Density-matrix bounds for AlF₂⁻ as the Al–F1 bond stretches, (6e, 6o)

The model geometry is C2v, with these bond lengths in Å: each Al–F 1.73. Angle: F1–Al–F2 101°. From there Al–F1 is set to r = 1.73, 2.1, 2.5, 2.9, 3.5 and 4.3 Å, the pieces moving rigidly. At each point H is the Coulomb Hamiltonian of 6 electrons in the 6 natural orbitals of a ¹A′ CASSCF/cc-pVDZ solution, with 13 inner orbitals (10 a′, 3 a″) kept full. This finite model is defined by its integrals in double precision, and its lower bounds say nothing about the continuum.

Orbitals at 1.73 Å (Cs labels; main atomic weights; outer means beyond the valence shells):
1 (a′): σ(Al–F); F 2p 74%, F 2s 11%
2 (a′): σ(Al–F); F 2p 81%, F 2s 13%
3 (a′): on Al; Al 3s 68%, Al 3p 26%
4 (a″): Al 3pπ
5 (a′): partly outer
6 (a′): outer F p

E(r) is H's lowest singlet eigenvalue, in millihartree (mEh) from −440.944 hartree. The correlation energy will mean its depth below the restricted Hartree–Fock solution of H that is reached from Φ, the closed-shell determinant of these orbitals with most weight in that state. How do the lower bounds hold up along this path, and do MP2 or coupled cluster fall below them?

Energy bounds are rounded outwards (lower ones down, upper ones up), and MP2, CCSD and CCSD(T) energies towards E. The bounds' gaps, and the percentages that follow, come from the printed numbers, and are rounded up where marked ≤.

⟨H⟩ is linear in the one- and two-electron density matrices (the moments), so its minimum under conditions that every state obeys is a lower bound, here certified in interval arithmetic. The minimizing moments are called the optimum. With annihilators a, occupations n = a†a and their total N, ⟨B†B⟩ ≥ 0 for any linear combination B of monomials aa (D), a†a† (Q) or a†a (G). For aaa (T1) or a†aa (T2), the three-electron terms cancel in ⟨B†B + BB†⟩ ≥ 0. The moments are spin-invariant, and obey the sum rules ⟨X(N − 6)⟩ = ⟨XS_z⟩ = 0 for X = 1 or a†a.

Full CI gives the trial state Ψ (¹A′), which is numerically exact, so the gaps below are the lower bounds' own slack.
r | natural occupations | weight of Φ | correlation energy | E ≤
1.73 Å | 1.99 1.99 1.91 0.09 0.01 0.01 | 0.94 | 48.8 | −48.671
2.1 Å | 1.99 1.98 1.91 0.09 0.02 0.01 | 0.94 | 52.3 | −26.649
2.5 Å | 1.99 1.98 1.91 0.09 0.02 0.01 | 0.94 | 53.5 | 12.513
2.9 Å | 1.99 1.98 1.92 0.08 0.02 0.01 | 0.94 | 52.9 | 42.522
3.5 Å | 1.99 1.99 1.92 0.08 0.01 0.01 | 0.95 | 50.3 | 71.593
4.3 Å | 1.99 1.99 1.92 0.08 0.01 0.01 | 0.95 | 47.2 | 93.137

Lower bounds, with each gap as a share of the correlation energy:
r | DQ | DQG | DQG+T1 | DQG+T1+T2
1.73 Å | −66.72 (37%) | −48.952 (0.58%) | −48.717 (0.094%) | −48.672 (≤ 0.0021%)
2.1 Å | −45.31 (36%) | −27.061 (0.79%) | −26.709 (0.11%) | −26.650 (≤ 0.0020%)
2.5 Å | −5.81 (34%) | 12.018 (0.93%) | 12.442 (0.13%) | 12.511 (≤ 0.0038%)
2.9 Å | 25.06 (33%) | 42.075 (0.84%) | 42.458 (0.12%) | 42.520 (≤ 0.0038%)
3.5 Å | 55.73 (32%) | 71.336 (0.51%) | 71.558 (0.070%) | 71.592 (≤ 0.0020%)
4.3 Å | 79.55 (29%) | 93.010 (0.27%) | 93.127 (0.021%) | 93.136 (≤ 0.0022%)
mean seconds | 0.03 | 0.06 | 0.1 | 0.5

Next is the DQG optimum, uncertified. An eigenvalue is the least value of a condition's mean square over B with coefficients of norm 1 (– if above −10⁻⁵).
r | DQG gap | largest difference from Ψ's occupations | T1 eigenvalue | T2 eigenvalue | gap closed by T1
1.73 Å | 0.281 | 0.0006 | −0.00042 | −0.00097 | 84%
2.1 Å | 0.412 | 0.0009 | −0.00077 | −0.0018 | 85%
2.5 Å | 0.495 | 0.0013 | −0.0011 | −0.0025 | 86%
2.9 Å | 0.447 | 0.0013 | −0.0010 | −0.0024 | 86%
3.5 Å | 0.257 | 0.0007 | −0.00064 | −0.0017 | 86%
4.3 Å | 0.127 | 0.0004 | −0.00042 | −0.0013 | 92%

At 1.73 Å, Ψ has the leading weights |222000⟩ 0.943, |220200⟩ 0.046, |112011⟩ 0.0045 (digits are occupations of that point's natural orbitals, in order). The DQG optimum violates T1, for example on orbitals 2 [σ(Al–F)], 5 [partly outer] and 6 [outer F p]. For B = a₆↑a₅↑a₂↑ (braces are anticommutators), {B†, B} = n₂↑n₅↑n₆↑ + (1−n₂↑)(1−n₅↑)(1−n₆↑) = 1 − n₂↑ − n₅↑ − n₆↑ + n₂↑n₅↑ + n₂↑n₆↑ + n₅↑n₆↑ has the mean 0.00001 in Ψ, but −0.00013 in that optimum. Alone, this inequality gives E ≥ −48.949, closing 1.1% of the gap.

That optimum also violates T2, for example on orbitals 1, 2 [σ(Al–F)] and 3 [on Al]. Take B₁ = a†₁↓a₃↑a₂↑ and B₂ = a†₂↓a₃↑a₁↑.
rounded mean of | Ψ | DQG
{B₁†, B₁} = (1−n₁↓)n₂↑n₃↑ + n₁↓(1−n₂↑)(1−n₃↑) = n₁↓ − n₁↓n₂↑ − n₁↓n₃↑ + n₂↑n₃↑ | 0.00227 | 0.00314
{B₂†, B₂} = n₁↑(1−n₂↓)n₃↑ + (1−n₁↑)n₂↓(1−n₃↑) | 0.00287 | 0.00183
{B₁†, B₂} = −[n₃↑ + (1−n₃↑)]a†₂↑a†₂↓a₁↓a₁↑ = −a†₂↑a†₂↓a₁↓a₁↑ | −0.00254 | −0.00252
In the last column the cross term's size exceeds the Cauchy–Schwarz limit √(0.00314×0.00183) = 0.00240. For B = 2B₁ + 3B₂, ⟨B†B + BB†⟩ = 4×0.00314 + 9×0.00183 − 12×0.00252 = −0.00121, against 0.00443 in Ψ. Alone, this 2×2 block gains next to nothing.

At 2.5 Å, where the DQG gap is largest in mEh, Ψ has the leading weights |222000⟩ 0.942, |220200⟩ 0.043, |202020⟩ 0.0083. The DQG optimum violates T1, for example on orbitals 3 [on Al], 4 [Al 3pπ] and 5 [partly outer]. Take B₁ = a₅↓a₄↑a₃↑ and B₂ = a₄↑a₃↓a₃↑.
rounded mean of | Ψ | DQG
{B₁†, B₁} = n₃↑n₄↑n₅↓ + (1−n₃↑)(1−n₄↑)(1−n₅↓) = 1 − n₃↑ − n₄↑ − n₅↓ + n₃↑n₄↑ + n₃↑n₅↓ + n₄↑n₅↓ | 0.00017 | 0.00016
{B₂†, B₂} = n₃↑n₃↓n₄↑ + (1−n₃↑)(1−n₃↓)(1−n₄↑) | 0.00013 | 0.00013
{B₁†, B₂} = −[n₃↑n₄↑ − (1−n₃↑)(1−n₄↑)]a†₅↓a₃↓ = (1 − n₃↑ − n₄↑)a†₅↓a₃↓ | 0.00001 | 0.00040
In the last column the cross term's size exceeds the Cauchy–Schwarz limit √(0.00016×0.00013) = 0.00014. For B = B₁ − B₂, ⟨B†B + BB†⟩ = 0.00016 + 0.00013 − 2×0.00040 = −0.00051, against 0.00028 in Ψ. Alone, this 2×2 block gives E ≥ 12.027, closing 1.8% of the gap.

That optimum also violates T2, for example on orbitals 1 [on F2], 2 [on F1] and 3 [on Al]. Take B₁ = a†₂↓a₃↑a₁↑ and B₂ = a†₂↓a₃↑a₂↑.
rounded mean of | Ψ | DQG
{B₁†, B₁} = n₁↑(1−n₂↓)n₃↑ + (1−n₁↑)n₂↓(1−n₃↑) = n₂↓ − n₁↑n₂↓ + n₁↑n₃↑ − n₂↓n₃↑ | 0.00900 | 0.00745
{B₂†, B₂} = n₂↑(1−n₂↓)n₃↑ + (1−n₂↑)n₂↓(1−n₃↑) | 0.00009 | 0.00007
{B₁†, B₂} = [(1−n₂↓)n₃↑ − n₂↓(1−n₃↑)]a†₁↑a₂↑ = −(n₂↓ − n₃↑)a†₁↑a₂↑ | −0.00052 | −0.00141
In the last column the cross term's size exceeds the Cauchy–Schwarz limit √(0.00745×0.00007) = 0.00072. For B = B₁ + 4B₂, ⟨B†B + BB†⟩ = 0.00745 + 16×0.00007 − 8×0.00141 = −0.00271, against 0.00628 in Ψ. Alone, this 2×2 block gains next to nothing.

At 4.3 Å, Ψ has the leading weights |222000⟩ 0.952, |220200⟩ 0.037, |202020⟩ 0.0049. The DQG optimum violates T1, for example on orbitals 2 [on F2], 3 [on Al], 4 [Al 3pπ] and 6 [outer F1 p]. Take B₁ = a₆↓a₄↑a₂↑ and B₂ = a₆↓a₄↑a₃↑.
rounded mean of | Ψ | DQG
{B₁†, B₁} = n₂↑n₄↑n₆↓ + (1−n₂↑)(1−n₄↑)(1−n₆↓) = 1 − n₂↑ − n₄↑ − n₆↓ + n₂↑n₄↑ + n₂↑n₆↓ + n₄↑n₆↓ | 0.00529 | 0.00473
{B₂†, B₂} = n₃↑n₄↑n₆↓ + (1−n₃↑)(1−n₄↑)(1−n₆↓) | 0.00022 | 0.00003
{B₁†, B₂} = [n₄↑n₆↓ − (1−n₄↑)(1−n₆↓)]a†₂↑a₃↑ = −(1 − n₄↑ − n₆↓)a†₂↑a₃↑ | 0.00100 | 0.00123
In the last column the cross term's size exceeds the Cauchy–Schwarz limit √(0.00473×0.00003) = 0.00038. For B = B₁ − 3B₂, ⟨B†B + BB†⟩ = 0.00473 + 9×0.00003 − 6×0.00123 = −0.00238, against 0.00127 in Ψ. Alone, this 2×2 block gains next to nothing.

MP2, CCSD (iterated from the CISD amplitudes) and CCSD(T) are floating-point values for the same H, on the restricted Hartree–Fock solution that Φ relaxes to.
r | HOMO–LUMO gap (hartree) | MP2 | CCSD | CCSD(T)
1.73 Å | 0.41 | −30.6 | −48.563 | −48.634
2.1 Å | 0.42 | −7.2 | −26.515 | −26.602
2.5 Å | 0.43 | 32.3 | 12.651 | 12.562
2.9 Å | 0.44 | 61.9 | 42.640 | 42.564
3.5 Å | 0.45 | 89.8 | 71.671 | 71.620
4.3 Å | 0.46 | 110.1 | 93.195 | 93.157
All the values shown lie above the upper bounds, and so above E.

One point's lower bound and another's upper bound enclose E(4.3 Å) − E(1.73 Å), which the trial energies put at 141.808.
conditions | at least | at most | width over that
DQG | 93.010 − (−48.671) = 141.681 | 93.137 − (−48.952) = 142.089 | 0.29%
DQG+T1 | 93.127 − (−48.671) = 141.798 | 93.137 − (−48.717) = 141.854 | 0.039%
DQG+T1+T2 | 93.136 − (−48.671) = 141.807 | 93.137 − (−48.672) = 141.809 | 0.0014%
DQ proves that 1.73 Å is the lowest of these points in this orbital space.